Vibrational levels v = 0 to 5 of ⁷¹Ga³²S

The ²Σ⁺ state of ⁷¹Ga³²S, not rotating and with electron spin ignored, is modelled in cm⁻¹ on the whole line by

H = −2.478 d²/dx² + V, V = 19230y² + 300y³ − 200y⁴ + 1100y⁵ + 1700y⁶, y = 1 − e⁻ˣ < 1.

Here x = 1.8(r − 2.097) for a bond length r in Å, and the reduced mass 22.038 u gives the kinetic coefficient K = 2.478. V was fitted to B3LYP/def2-TZVPP energies from 1.89 to 2.44 Å (rms error 0.2 cm⁻¹ about its unrounded minimum) and made to keep a single well outside that range; the rounded numbers define H.

Enclose the eigenvalues E₀ < … < E₅. Could a single Morse curve have these 6 levels? All claims are about this model, not about experiment.

Bounds, including derived ones and any figure marked "at least", are rounded outwards (lower ones down, upper ones up). Unless stated otherwise, widths and differences come from the printed numbers.

A lower bound on E₅ from a trial function needs one on E₆ first. The Morse curve M = 19070(y + 0.002)² − 7 lies under V, since V − M ≈ 6.924 − 76.28y + 160y² + 300y³ − 200y⁴ + 1100y⁵ + 1700y⁶ is never negative for y ≤ 1 (Sturm's theorem). Its levels, 435.636(v + ½) − 2.478(v + ½)² − 7, are lower bounds by the min–max principle: E₀ ≥ 210.1, E₁ ≥ 640.8, E₂ ≥ 1066.6, E₃ ≥ 1487.3, E₄ ≥ 1903.1, E₅ ≥ 2314.0 and E₆ ≥ 2719.9.

As trial functions take φ_v = exp(−(87.67 − v)x − 88.1e⁻ˣ) L_v^(175.34 − 2v)(176.2e⁻ˣ), with L a Laguerre polynomial. They are the eigenfunctions of a Morse curve close to 19233(y + 0.000795)², and their mean energies ε and variances σ² are rational. Kato's inequalities, ε − σ²/(β − ε) ≤ E_v ≤ ε + σ²/(ε − α) for E_(v−1) ≤ α < ε < β ≤ E_(v+1), pass each level's best bound so far to its neighbour. Going down, the first step is 2328.41781 − 20.418/(2719.9 − 2328.41781) for E₅. Going up from E₀ ≤ 217.6756, the first step is 649.37247 + 8.1693/431.69687 for E₁.

v | ε | σ² | lower | upper
0 | 217.67552 | 3.660 | 217.6670 | 217.6756
1 | 649.37247 | 8.1693 | 649.3533 | 649.3914
2 | 1076.23936 | 8.3802 | 1076.2195 | 1076.2590
3 | 1498.33302 | 7.3473 | 1498.3154 | 1498.3505
4 | 1915.70824 | 9.4175 | 1915.6854 | 1915.7309
5 | 2328.41781 | 20.418 | 2328.3656 | 2328.4673

Lehmann's method uses all functions at once: if (H − λ)(H − 2719.9) is negative on a j-dimensional space, at least j levels lie between λ and 2719.9, and as at most 6 lie below that, E_(6−j) > λ. Take exp(−(82.67 + k)x − 88.1e⁻ˣ) for k = 0, …, N − 1, which span φ₀ to φ₅ at N = 6. With Ritz values from above, the widths, in parts per million of the fundamental (431.7 cm⁻¹), are as follows. The first row is the table above, and the others are taken before rounding. Only the first row's time includes optimizing the exponents.

functions | E₀ | E₁ | E₂ | E₃ | E₄ | E₅ | time
one each | 20 | 88 | 91 | 81 | 110 | 240 | 500 ms
N = 6 | 0.0012 | 0.046 | 0.67 | 7.3 | 23 | 110 | 7 ms
N = 10 | <0.001 | <0.001 | <0.001 | <0.001 | 0.019 | 2.2 | 10 ms
N = 14 | <0.001 | <0.001 | <0.001 | <0.001 | <0.001 | <0.001 | 10 ms

Combining the same 6 functions divides the width by 17000 for E₀, and by 2.2 for E₅. For v = 2 and 3, ε is provably below E_v (by up to 0.0020), so the mean alone would have been a false upper bound. The best of these enclosures for ⁷¹Ga³²S, rounded outwards, are:

v | E_v | E_v − 2E_(v−1) + E_(v−2)
0 | [217.66730, 217.66731] | –
1 | [649.37071, 649.37072] | –
2 | [1076.24135, 1076.24136] | [−4.83279, −4.83275]
3 | [1498.33448, 1498.33449] | [−4.77753, −4.77749]
4 | [1915.70301, 1915.70302] | [−4.72462, −4.72458]
5 | [2328.39755, 2328.39756] | [−4.67401, −4.67397]

A Morse spectrum has equal second differences, so these levels are not one. Extrapolating it from the lowest three gives 10E₂ − 15E₁ + 6E₀ for v = 5. That lies in [2327.85650, 2327.85681], and is too low by at least 0.54 cm⁻¹.

Gaps and ratios use the printed bounds unless stated. Intermediate decimals and uncertified values are each rounded from full precision.